Sturm sequences for two spins 4 in opposite fields

Two spins 4 with total Sᶻ = 0 have H = JS₁ᶻS₂ᶻ + b(S₁ᶻ − S₂ᶻ) + g(S₁⁺S₂⁻ + h.c.). Enclose the two lowest levels E₀ and E₁ for
  (a) J = 2, b = 1, g = 1
  (b) J = 2, b = −6, g = 1
  (c) J = −1, b = 8, g = 3

Bounds are rounded outwards (lower ones down, upper ones up). Percentages come from the rounded numbers as printed, and are rounded up.

(a) In the states with S₁ᶻ = k − 4, for k = 0 to 8, H is tridiagonal, and the squared element from k to k + 1 is cₖ = g²(k + 1)²(8 − k)². The diagonal is d = (−40, −24, −12, −4, 0, 0, −4, −12, −24), and c = (64, 196, 324, 400, 400, 324, 196, 64). With √c ≤ (8, 14, 18, 20, 20, 18, 14, 8), Gershgorin gives E₀ ≥ −48. Gaussian elimination writes H − E as a sum of squares, weighted by the pivots q₀ = d₀ − E and qₖ₊₁ = dₖ₊₁ − E − cₖ/qₖ. By Sylvester's law of inertia, as many are negative as there are levels below E. They are exact fractions, shown rounded:
E | pivots (rounded) | levels below E
−45.2 | 5.20, 8.89, 11.16, 12.16, 12.32, 12.72, 15.73, 20.74, 18.11 | 0
−45.1 | 5.10, 8.55, 10.18, 9.27, 1.94, −160.67, 43.12, 28.55, 18.86 | 1
−37.9 | −2.10, 44.38, 21.48, 18.82, 16.64, 13.87, 10.54, 7.30, 5.13 | 1
−37.8 | −2.20, 42.89, 21.23, 18.54, 16.22, 13.14, 9.15, 4.38, −0.81 | 2
So −45.2 < E₀ < −45.1 and −37.9 < E₁ < −37.8. E₁ − E₀ is 7.3 to within 1.4%.

(b) The diagonal is d = (16, 18, 16, 10, 0, −14, −32, −54, −80), and c = (64, 196, 324, 400, 400, 324, 196, 64). With √c ≤ (8, 14, 18, 20, 20, 18, 14, 8), Gershgorin gives E₀ ≥ −88.
E | pivots (rounded) | levels below E
−82.7 | 98.70, 100.05, 96.74, 89.35, 78.22, 63.59, 45.60, 24.40, 0.08 | 0
−82.6 | 98.60, 99.95, 96.64, 89.25, 78.12, 63.48, 45.50, 24.29, −0.03 | 1
−60.5 | 76.50, 77.66, 73.98, 66.12, 54.45, 39.15, 20.22, −3.19, 0.56 | 1
−60.4 | 76.40, 77.56, 73.87, 66.01, 54.34, 39.04, 20.10, −3.35, −0.50 | 2
So −82.7 < E₀ < −82.6 and −60.5 < E₁ < −60.4. E₁ − E₀ is 22.2 to within 0.5%.

(c) The diagonal is d = (−48, −39, −28, −15, 0, 17, 36, 57, 80), and c = (576, 1764, 2916, 3600, 3600, 2916, 1764, 576). With √c ≤ (24, 42, 54, 60, 60, 54, 42, 24), Gershgorin gives E₀ ≥ −129.
E | pivots (rounded) | levels below E
−113 | 65.00, 65.14, 57.92, 47.65, 37.46, 33.89, 62.95, 141.98, 188.94 | 0
−112 | 64.00, 64.00, 56.44, 45.33, 32.59, 18.52, −9.42, 356.33, 190.38 | 1
−79 | 31.00, 21.42, −31.36, 157.00, 56.07, 31.79, 23.29, 60.24, 149.44 | 1
−78 | 30.00, 19.80, −39.09, 137.60, 51.84, 25.55, −0.13, 14097.87, 157.96 | 2
So −113 < E₀ < −112 and −79 < E₁ < −78. E₁ − E₀ is 34 to within 3.0%.